Bounds on BeLiH⁶⁺ (isosceles triangle with apex angle 90°, R = 1 bohr) carried over from other molecules

Two electrons move in the continuum around fixed nuclei: Be and Li are each a distance R from H, at an angle of 90°, where R = 1. In atomic units Ĥ = h₁ + h₂ + 1/r₁₂, with h = −∇²/2 − 4/r_Be − 1/r_H − 3/r_Li. Energies omit the nuclear repulsion, 3/1 + 4/1 + 12/1.4142 ≈ 15.485. The point group is Cs, with Be at (0.63, 0, 0), H at (−0.17, −0.60, 0) and Li at (−0.78, 0.20, 0). How well do certified results for other charges and sizes bound the energy E of its lowest singlet and triplet, with no new integral?

Bounds are rounded outwards (lower ones down, upper ones up), with L/κ and its weighted sum rounded down and the cost of missing charge up. Percentages come from the printed numbers.

Let another molecule have the certified lower bound L, and fit on some of these centres when enlarged κ times. Scaling gives κT − ΣZ/r + 1/r₁₂ ≥ L/κ with its charges Z, where T is the kinetic energy. From a library of solved molecules of comparable charge and size, a linear program picks some, with weights w that use no more repulsion than Ĥ has (Σw ≤ 1), and leave a share t = 1 − Σwκ ≥ 0 of T. If charges totalling z are missing once w is rounded down, they and tT are bounded like a hydrogenic atom, which costs z²/t for singlets and 5z²/(8t) for triplets. Then E is at least Σ wL/κ less that cost. Each row names a molecule, its charges and the centres that it is put on, and κ is the first two centres' distance here over that in the molecule (rounded up if irrational).

singlets of diatomics | L | κ | Z at Be | Z at H | Z at Li | L/κ | w
Li₂⁴⁺ (3, 3) on Be, H | −13.512 | 1/1.25 = 0.8 | 3 | 3 | 0 | −16.890 | 0.15
Be₂⁶⁺ (4, 4) on Be, Li | −20.757 | 1.414214/1.5 ≈ 0.94281 | 4 | 0 | 4 | −22.017 | 0.562
Be₂⁶⁺ (4, 4) on Be, H | −23.854 | 1/1 = 1 | 4 | 4 | 0 | −23.854 | 0.137
B₂⁸⁺ (5, 5) on Be, Li | −34.558 | 1.414214/1 ≈ 1.41422 | 5 | 0 | 5 | −24.437 | 0.15
weighted sum |  | 0.99899222 | 3.996 | 0.998 | 2.998 | −21.8407 | 0.999

With z = 0.004 + 0.002 + 0.002 and t = 0.00100778, E ≥ −21.8407 − 0.0636 = −21.9043.

singlets of up to three centres | L | κ | Z at Be | Z at H | Z at Li | L/κ | w
LiHeH⁴⁺ (3, 1, 2) on Be, H, Li | −11.349 | 1/1.25 = 0.8 | 3 | 1 | 2 | −14.187 | 0.59
Be₂Li⁹⁺ (4, 3, 4) on Be, H, Li | −25.028 | 1/1.25 = 0.8 | 4 | 3 | 4 | −31.285 | 0.084
BLiH⁷⁺ (5, 1, 3) on Be, H, Li | −30.003 | 1/0.8 = 1.25 | 5 | 1 | 3 | −24.003 | 0.157
C₂¹⁰⁺ (6, 6) on Be, Li | −50.861 | 1.414214/0.8 ≈ 1.76777 | 6 | 0 | 6 | −28.772 | 0.072
NC¹¹⁺ (7, 6) on Be, Li | −56.939 | 1.414214/1 ≈ 1.41422 | 7 | 0 | 6 | −40.262 | 0.095
weighted sum |  | 0.99708034 | 3.988 | 0.999 | 2.989 | −20.6633 | 0.998

With z = 0.012 + 0.001 + 0.011 and t = 0.00291966, E ≥ −20.6633 − 0.1973 = −20.8606. From above, the library's best singlet trial function for this shape, that of BeHeH⁵⁺ (4, 1, 2) on Be, H, Li, with κ = 1, has T ≤ 13.371, 1/r₁₂ ≤ 2.143 and Σ1/r ≥ 7.251 at Be, 2.115 at H and 1.491 at Li, so E ≤ 13.371 + (2.143 − 4·7.251 − 2.115 − 3·1.491) ≤ −20.078.

triplets of diatomics | L | κ | Z at Be | Z at H | Z at Li | L/κ | w
Li₂⁴⁺ (3, 3) on Be, H | −12.860 | 1/1.25 = 0.8 | 3 | 3 | 0 | −16.075 | 0.15
Be₂⁶⁺ (4, 4) on Be, Li | −20.686 | 1.414214/1.5 ≈ 0.94281 | 4 | 0 | 4 | −21.941 | 0.562
Be₂⁶⁺ (4, 4) on Be, H | −22.842 | 1/1 = 1 | 4 | 4 | 0 | −22.842 | 0.137
B₂⁸⁺ (5, 5) on Be, Li | −34.001 | 1.414214/1 ≈ 1.41422 | 5 | 0 | 5 | −24.043 | 0.15
weighted sum |  | 0.99899222 | 3.996 | 0.998 | 2.998 | −21.4779 | 0.999

With z = 0.004 + 0.002 + 0.002 and t = 0.00100778, E ≥ −21.4779 − 0.0397 = −21.5176.

triplets of up to three centres | L | κ | Z at Be | Z at H | Z at Li | L/κ | w
LiHeH⁴⁺ (3, 1, 2) on Be, H, Li | −10.425 | 1/1.25 = 0.8 | 3 | 1 | 2 | −13.032 | 0.2
Li₂He⁶⁺ (3, 2, 3) on Be, H, Li | −14.146 | 1/1.5 = 2/3 | 3 | 2 | 3 | −21.219 | 0.219
BLiH⁷⁺ (5, 1, 3) on Be, H, Li | −25.794 | 1/0.8 = 1.25 | 5 | 1 | 3 | −20.636 | 0.359
LiHe³⁺ (3, 2) on Be, Li | −8.111 | 1.414214/2.5 ≈ 0.56569 | 3 | 0 | 2 | −14.339 | 0.079
B₂⁸⁺ (5, 5) on Be, Li | −34.001 | 1.414214/1 ≈ 1.41422 | 5 | 0 | 5 | −24.043 | 0.14
weighted sum |  | 0.99743031 | 3.989 | 0.997 | 2.992 | −19.1605 | 0.997

With z = 0.011 + 0.003 + 0.008 and t = 0.00256969, E ≥ −19.1605 − 0.1178 = −19.2783. From above, the library's best triplet trial function for this shape, that of LiHeH⁴⁺ (3, 1, 2) on Be, H, Li, with κ = 0.8, has T ≤ 6.823, 1/r₁₂ ≤ 0.620 and Σ1/r ≥ 3.662 at Be, 1.793 at H and 2.543 at Li, so E ≤ 6.823/0.8² + (0.620 − 4·3.662 − 1.793 − 3·2.543)/0.8 ≤ −18.651.

Solving this system directly shows the losses. In brackets is each bound's distance from the direct upper bound, relative to the ionization energy (the ion's ground energy, from a separate trial function, less this level's upper bound: −11.186 + 20.149 = 8.963 for ¹A′, −11.186 + 18.820 = 7.634 for ³A′):

spin | direct enclosure | direct, without electron repulsion | carried lower bounds | carried upper bound
singlet | [−20.149642, −20.149456] | −22.384 (25%) | −21.9043 (20%), −20.8606 (7.9%) | −20.078 (0.80%)
triplet | [−18.820306, −18.820204] | −19.599 (10%) | −21.5176 (35%), −19.2783 (6.0%) | −18.651 (2.2%)

The carried bounds alone put the triplet at least 0.7997 above the singlet.